A moment bootstrap for the extended Hubbard model on the diamond chain at n = 1

Spin-½ electrons move on an infinite one-dimensional lattice with sites A, B and C in each cell. Each cell's bonds, with the far end's cell offset in brackets, are A–B, A–C, B–A(1), C–A(1). Coordination numbers are 4 for A, and 2 for B and C.

  H = Σ_bonds [−t T_ij + V q_i q_j] + Σ_sites (U/2) q_i²,

with T_ij = Σ_σ (c†_iσ c_jσ + h.c.) and q_i = n_i − 1. Here t = 1, V = 2 and U = 4. There is n = 1 electron per site, and e is the ground-state energy per site. Which families of operators raise the lower bound on e most?

Bounds on e are rounded outwards (lower ones down, upper ones up). Gaps and percentages come from the rounded bounds.

For any operators O_a, the matrix ⟨O_a† O_b⟩ is positive semidefinite. The expectation values (moments) of a ground state averaged over the symmetries of H, particle–hole included, obey this. So the least energy of all symmetric moments that do, and that have the given density, is a lower bound, which a sum of squares certifies. Sites are named by position, so B1 is site B of cell 1. The equations of motion
  [c↑(A1), H] = −[c↑(B0) + c↑(C0) + c↑(B1) + c↑(C1)] + 4(n↓(A1) − ½) c↑(A1) + 2 [q(B0) + q(C0) + q(B1) + q(C1)] c↑(A1),
  [c↑(B0), H] = −[c↑(A0) + c↑(A1)] + 4(n↓(B0) − ½) c↑(B0) + 2 [q(A0) + q(A1)] c↑(B0)
suggest which O to try.

Positive density matrices on single bonds, kept throughout, give e ≥ −3.02076. At that optimum the amplitudes g = ⟨c†_i↑ c_j↑⟩ around site A have Σg² = 4 × 0.49614² ≈ 0.985, above Pauli's limit ⟨n↑⟩(1 − ⟨n↑⟩) = 0.500 × 0.500 ≈ 0.250. Operators are taken from windows: those of radius 0 to 3, counted in bonds, around the sites A0 B0 hold 2, 6, 9 and 12 sites. Taking as O every c_i and c†_i in the largest window gives −1.86082. That optimum has Σg² = 4 × 0.231² ≈ 0.213. The site is empty, spin up, spin down or doubly occupied with probabilities 0.472, 0.028, 0.028 and 0.472, for which Cauchy–Schwarz allows 0.028(√0.472 + √0.472)² ≈ 0.053, so no state has these moments. Adding b_iσ = (2n_i,−σ − 1)c_iσ gives −1.61761. With windows of radius 0, 1, 2 and 3 this bound is −3.02076, −1.70771, −1.63829 and −1.61761.

Upper bounds come from trial states. Uncorrelated sites, filled at random so as to minimize just the on-site terms, have energy 0. A Hartree–Fock state (local spins up to 0.38, a net spin of 0.17 per site) gives e ≤ −0.76165. Matrix-product states of bond dimension 16, 40 and 100 give e ≤ −0.81067, −0.81514 and −0.81555, the last with Sᶻ = 1/2 per cell. Large domains of trial states with densities 2/3 and 4/3 give e ≤ −1.06753. A gap is the distance from a lower bound to −1.06753, relative to the energy 1.06753 gained over the uncorrelated sites.

Each round now tries every remaining family and keeps the best. One-site operators fill the window of radius 3, and the others that of radius 2, which has 10 bonds. Here a pair i, j is a bond; a triple i, j, k is any three connected sites; l is two bonds from i; S is the spin. Adjoints and all spin components are included. The 4-site ρ is the density matrix of the sites A0 B0 C0 A1. A ground state also has ⟨[H, O]⟩ = 0, which is tried for number-conserving O of low degree whose equation needs no new moments. Trials above a size limit were skipped. Each entry is the rise of the rounded lower bound, in percent of the distance 0.55008 from −1.61761 to the upper bound, and 0 stands for anything under 0.05.
family | new moments at first | round 1 | round 2 | round 3 | round 4 | round 5 | round 6
{n_i, n_i², S_i, c†_i c_j} | 102 | 48.3 | 0.6 | 1.9 | 0 | 0 | not tried
{c_i c_i, c_i c_j} | 39 | 0 | 0 | 0.1 | 0 | 0 | not tried
q_i c_j | 53 | 83.1 | kept | kept | kept | kept | kept
S_i c_j | 66 | 18.5 | 2.9 | 4.2 | kept | kept | kept
c†_i c_j c_j | 53 | 3.8 | 0.7 | 2.9 | 1.6 | kept | kept
S_i S_j | 34 | 0 | 0 | 0 | 0 | 0 | not tried
S_i b_j | 66 | 18.5 | 1.2 | 2.1 | 1.4 | 0.6 | kept
c†_i c_j c_k | 569 | 1.7 | 9.1 | kept | kept | kept | kept
q_i c_l | 72 | 0.4 | 6.6 | 2.1 | 0.6 | 0.3 | not tried
S_i c_l | 93 | 0.6 | 0.9 | 1.0 | 0.3 | not tried | not tried
4-site ρ | 156 | 45.3 | 5.0 | 2.6 | 0.9 | 0.1 | not tried
⟨[H, O]⟩ = 0 | 0 | no equations | no equations | 1.6 | 0.5 | 0.2 | 0.1
Once q_i c_j is in, the gain from c†_i c_j c_k grows from 1.7% to 9.1%. Once q_i c_j is in, the gain from q_i c_l grows from 0.4% to 6.6%. Most of what {n_i, n_i², S_i, c†_i c_j} offered in round 1 is also supplied by q_i c_j. Most of what 4-site ρ offered in round 1 is also supplied by q_i c_j.

In the ladder each row adds to those above it. The last columns are some uncertified means at one optimum. Sums and limits use their unrounded values.
added | moments | largest matrix | seconds for this solve alone | lower bound | gap | q_i² on A | q_i² on B and C | T_ij | q_i q_j | S_i·S_j | Σg² | its Cauchy–Schwarz limit
bonds only | 8 | 4 | <0.1 | −3.02076 | 183% | 0.562 | 0.562 | 1.985 | −0.562 | −0.328 | 0.985 | 0.246
c_i | 11 | 12 | <0.1 | −1.86082 | 74% | 0.943 | 0.943 | 0.924 | −0.943 | −0.042 | 0.213 | 0.053
b_i | 24 | 24 | <0.1 | −1.61761 | 52% | 0.652 | 0.652 | 0.887 | −0.652 | −0.149 | 0.197 | 0.227
q_i c_j | 77 | 44 | <0.1 | −1.16022 | 8.7% | 0.742 | 0.563 | 0.678 | −0.563 | −0.105 | 0.115 | 0.191
c†_i c_j c_k | 769 | 146 | 2 | −1.11018 | 4.0% | 0.783 | 0.678 | 0.617 | −0.643 | −0.090 | 0.095 | 0.170
S_i c_j | 1015 | 166 | 3 | −1.08699 | 1.8% | 0.801 | 0.756 | 0.586 | −0.693 | −0.038 | 0.086 | 0.160
c†_i c_j c_j | 1219 | 186 | 4 | −1.07837 | 1.0% | 0.817 | 0.802 | 0.575 | −0.722 | −0.036 | 0.083 | 0.150
S_i b_j | 1596 | 206 | 6 | −1.07523 | 0.72% | 0.827 | 0.877 | 0.566 | −0.765 | −0.031 | 0.080 | 0.143
⟨[H, O]⟩ = 0 | 1596 | 206 | 6 | −1.07468 | 0.67% | 0.826 | 0.876 | 0.570 | −0.762 | −0.031 | 0.081 | 0.144
A spin with four neighbours has Σ_j S_i·S_j ≥ −1.5. In the row 'c†_i c_j c_k', site A holds a spin with probability 0.217, which allows −0.326, yet the sum is −0.362. The later rows respect this to 0.01 at that site.

From the bound −1.07468 after round 6, leaving out q_i c_j costs 0.25490; c†_i c_j c_k costs 0.05514; c_i costs 0.04868; b_i costs 0.04230; S_i c_j costs 0.00765; c†_i c_j c_j costs 0.00320; S_i b_j costs 0.00265; ⟨[H, O]⟩ = 0 costs 0.00055.

The gap 0.00715 of the best bound splits among the terms of H by the difference of their uncertified means:
term | coefficient per site | mean in the bound | in the best trial state | part of the gap
q_i² on A | 2/3 | 0.82607 | 0.84142 | 0.01023
q_i² on B and C | 4/3 | 0.87556 | 0.91680 | 0.05499
T_ij | −4/3 | 0.57029 | 0.54595 | 0.03245
q_i q_j | 8/3 | −0.76215 | −0.79611 | −0.09056
These approximate parts add up to 0.00711.

Result: −1.07468 ≤ e ≤ −1.06753, a gap of 0.67%. The best single-domain mean-field energy found, −0.76165, is too high by 0.30588 to 0.31303.